Adsorbed layer on the centred square lattice, with V₁, V₂, V₂′, ε_A and ε_B

The infinite centred square lattice consists of the integer points (x, y), of type A where x + y is even and B where it is odd, with metric R² = x² + y². Each site has an occupation n = 0 or 1, and H = Σ V nᵢnⱼ, counting each pair once, with couplings labelled by symmetry class. A particle also costs ε_A on type A and ε_B on type B. The particles model adatoms on the top (A) and hollow (B) sites of an fcc(100) face, ignoring any lower symmetry of the substrate.

class | R² | example | pairs per site
1 | 1 | (0,0) to (1,0), A–B | 2
2 | 2 | (0,0) to (1,1), A–A | 1
2′ | 2 | (1,0) to (0,1), B–B | 1

Bound the least energy per site E₀ at each coverage θ from 0 to 1, for (V₁, V₂, V₂′, ε_A, ε_B) = (12, 11, 4, 10, 0), (12, 8, 3, 0, 10), (6, 1, 3, 2, 0), (4, 2, 3, 0, 3), (8, 1, 3, 4, 0) and (4, −1, 1, 0, 3).

With spatial averages θ = ⟨n⟩ and P = ⟨nᵢnⱼ⟩, the energy per site is E = 2V₁P₁ + V₂P₂ + V₂′P₂′ + (1/2)ε_A θ_A + (1/2)ε_B θ_B. An inequality that holds in every state of a small cluster can be averaged over all the cluster's symmetry images. That makes it a linear constraint on these moments in any configuration, periodic or not. Below, a, b, c, … are the values on a cluster's sites, in order, and brackets give the classes of their pairs. Coexisting domains of two structures attain the chord between their points (θ, E). Kanamori's method proves a chord to be E₀ by writing E minus the chord as a sum of nonnegative terms. Overall θ = (θ_A + θ_B)/2.

For (12, 11, 4, 10, 0), E = 5θ_A + 24P₁ + 11P₂ + 4P₂′. A search of periodic cells suggests these structures, with moments (θ_A, θ_B, P₁, P₂, P₂′):
I: the empty lattice; (0, 0, 0, 0, 0); θ = 0, E = 0
II: particles only at (1,0), with periods (2,0), (0,2) (4-site √2×√2 cell); (0, 1/2, 0, 0, 0); θ = 1/4, E = 0
III: vacancies on type A and particles on type B; (0, 1, 0, 0, 1); θ = 1/2, E = 4
IV: vacancies only at (0,0), with periods (2,0), (0,2) (4-site √2×√2 cell); (1/2, 1, 1/2, 0, 1); θ = 3/4, E = 37/2
V: the full lattice; (1, 1, 1, 1, 1); θ = 1, E = 44

Chord I–II is exact, as E = 5θ_A + 24P₁ + 11P₂ + 4P₂′ ≥ 0.
On the right triangle a (0,0), b (1,0), c (0,1) [types ABB; ab, ac in class 1; bc in 2′], the integer N = a+b+c has ⟨N⟩ = θ_A + 2θ_B and ⟨N²⟩ = θ_A + 2θ_B + 4P₁ + 2P₂′, so (N−1)(N−2) ≥ 0 gives L₁ = 1 − θ_A − 2θ_B + 2P₁ + P₂′ ≥ 0.
Chord II–III is exact, as E − (16θ − 4) = 4L₁ + θ_A + 16P₁ + 11P₂ ≥ 0.
On (0,0), (1,0) [types AB; in class 1], L₂ = ⟨(1−a)(1−b)⟩ = 1 − θ_A − θ_B + P₁ ≥ 0.
On (1,0), (0,1) [types BB; in class 2′], L₃ = ⟨(1−a)(1−b)⟩ = 1 − 2θ_B + P₂′ ≥ 0.
On the right triangle a (0,0), b (1,0), c (1,1) [types ABA; ab, bc in 1; ac in 2], (a+b+c−1)(a+b+c−2) ≥ 0 gives L₄ = 1 − 2θ_A − θ_B + 2P₁ + P₂ ≥ 0.
Chord III–IV is exact, as E − (58θ − 25) = 18L₂ + 4L₃ + 3L₄ + 8P₂ ≥ 0.
On (0,0), (1,1) [types AA; in class 2], L₅ = ⟨(1−a)(1−b)⟩ = 1 − 2θ_A + P₂ ≥ 0.
Chord IV–V is exact, as E − (102θ − 58) = 24L₂ + 4L₃ + 11L₅ + 19(1 − θ_B) ≥ 0.

So at chemical potential μ the ground state has θ = 1/4 for 0 < μ < 16, θ = 1/2 for 16 < μ < 58 and θ = 3/4 for 58 < μ < 102. A linear program at fixed θ also bounds E₀, starting from the range that the one-site moments leave each term alone (Fréchet's inequalities). The table gives its bound at the θ of II, III and IV as larger clusters are admitted, and the worst gap there, relative to the 33/4 by which III beats a random arrangement with the same θ, which has E = 49/4.

θ | 1/4 | 1/2 | 3/4 | gap
each term alone (Fréchet) | 0 | 5/2 | 37/2 | 18%
plus L on ≤ 3 sites | 0 | 4 | 37/2 | 0

For (12, 8, 3, 0, 10), E = 5θ_B + 24P₁ + 8P₂ + 3P₂′. The candidates are:
I: θ = 0, E = 0
VI: particles only at (0,0), with periods (2,0), (0,2) (4-site √2×√2 cell); (1/2, 0, 0, 0, 0); θ = 1/4, E = 0
III: θ = 1/2, E = 8
IV: θ = 3/4, E = 20
V: θ = 1, E = 40

Chord I–VI is exact, as E = 5θ_B + 24P₁ + 8P₂ + 3P₂′ ≥ 0.
On the square a (0,0), b (1,0), c (0,1), d (1,1) [types ABBA; ab, ac, bd, cd in 1; ad in 2; bc in 2′], N = a+b+c+d has ⟨N⟩ = 2θ_A + 2θ_B and ⟨N²⟩ = 2θ_A + 2θ_B + 8P₁ + 2P₂ + 2P₂′, so (N−1)(N−2) ≥ 0 gives L₆ = 1 − 2θ_A − 2θ_B + 4P₁ + P₂ + P₂′ ≥ 0.
Chord VI–III is exact, as E − (32θ − 8) = 5L₄ + 3L₆ + 2P₁ ≥ 0.
On the sites of L₆, N = a+b+c+d has ⟨N⟩ = 2θ_A + 2θ_B and ⟨N²⟩ = 2θ_A + 2θ_B + 8P₁ + 2P₂ + 2P₂′, so (N−2)(N−3) ≥ 0 gives L₇ = 3 − 4θ_A − 4θ_B + 4P₁ + P₂ + P₂′ ≥ 0.
Chord III–IV is exact, as E − (48θ − 16) = 2L₂ + 5L₄ + 3L₇ ≥ 0.
Chord IV–V is exact, as E − (80θ − 40) = 24L₂ + 3L₃ + 8L₅ + 5(1 − θ_B) ≥ 0.
So θ = 1/4 for 0 < μ < 32, θ = 1/2 for 32 < μ < 48 and θ = 3/4 for 48 < μ < 80.

For (6, 1, 3, 2, 0), E = θ_A + 12P₁ + P₂ + 3P₂′. The candidates are:
I: θ = 0, E = 0
II: θ = 1/4, E = 0
VII: particles on type A and vacancies on type B; (1, 0, 0, 1, 0); θ = 1/2, E = 2
VIII: vacancies only at (1,0), with periods (2,0), (0,2) (4-site √2×√2 cell); (1, 1/2, 1/2, 1, 0); θ = 3/4, E = 8
V: θ = 1, E = 17

Chord I–II is exact, as E = θ_A + 12P₁ + P₂ + 3P₂′ ≥ 0.
Chord II–VII is exact, as E − (8θ − 2) = L₁ + L₆ + 6P₁ + P₂′ ≥ 0.
Chord VII–VIII is exact, as E − (24θ − 10) = L₁ + 2L₂ + 2L₇ + (1 − P₂) ≥ 0.
Chord VIII–V is exact, as E − (36θ − 19) = 12L₂ + 3L₃ + L₅ + 3(1 − θ_A) ≥ 0.
So θ = 1/4 for 0 < μ < 8, θ = 1/2 for 8 < μ < 24 and θ = 3/4 for 24 < μ < 36.

For (4, 2, 3, 0, 3), E = (3/2)θ_B + 8P₁ + 2P₂ + 3P₂′. The candidates are:
I: θ = 0, E = 0
VI: θ = 1/4, E = 0
VII: θ = 1/2, E = 2
VIII: θ = 3/4, E = 27/4
V: θ = 1, E = 29/2

Chord I–VI is exact, as E = (3/2)θ_B + 8P₁ + 2P₂ + 3P₂′ ≥ 0.
Chord VI–VII is exact, as E − (8θ − 2) = (3/4)L₅ + (5/4)L₆ + 3P₁ + (7/4)P₂′ ≥ 0.
Chord VII–VIII is exact, as E − (19θ − 15/2) = 2L₇ + (3/2)(1 − θ_A) + P₂′ ≥ 0.
Chord VIII–V is exact, as E − (31θ − 33/2) = 8L₂ + 3L₃ + 2L₅ + (7/2)(1 − θ_A) ≥ 0.
So θ = 1/4 for 0 < μ < 8, θ = 1/2 for 8 < μ < 19 and θ = 3/4 for 19 < μ < 31.

For (8, 1, 3, 4, 0), E = 2θ_A + 16P₁ + P₂ + 3P₂′. The candidates are:
I: θ = 0, E = 0
II: θ = 1/4, E = 0
III: θ = 1/2, E = 3
VIII: θ = 3/4, E = 11
V: θ = 1, E = 22

Chord I–II is exact, as E = 2θ_A + 16P₁ + P₂ + 3P₂′ ≥ 0.
Chord II–III is exact, as E − (12θ − 3) = 2L₁ + L₆ + 8P₁ ≥ 0.
Chord III–VIII is exact, as E − (32θ − 13) = 2L₁ + 8L₂ + L₇ ≥ 0.
Chord VIII–V is exact, as E − (44θ − 22) = 16L₂ + 3L₃ + L₅ + 2(1 − θ_A) ≥ 0.
So θ = 1/4 for 0 < μ < 12, θ = 1/2 for 12 < μ < 32 and θ = 3/4 for 32 < μ < 44.

For (4, −1, 1, 0, 3), E = (3/2)θ_B + 8P₁ − P₂ + P₂′. The candidates are:
I: θ = 0, E = 0
VII: θ = 1/2, E = −1
VIII: θ = 3/4, E = 15/4
V: θ = 1, E = 19/2

On the sites of L₅, L₈ = ⟨a(1−b)⟩ = θ_A − P₂ ≥ 0.
Chord I–VII is exact, as E + 2θ = L₈ + (5/2)θ_B + 8P₁ + P₂′ ≥ 0.
Chord VII–VIII is exact, as E − (19θ − 21/2) = L₁ + 6L₂ + (5/2)(1 − θ_A) + (1 − P₂) ≥ 0.
Chord VIII–V is exact, as E − (23θ − 27/2) = 8L₂ + L₃ + (7/2)(1 − θ_A) + (1 − P₂) ≥ 0.
So θ = 1/2 for −2 < μ < 19 and θ = 3/4 for 19 < μ < 23.

The searches whose results were kept took 0.3 s.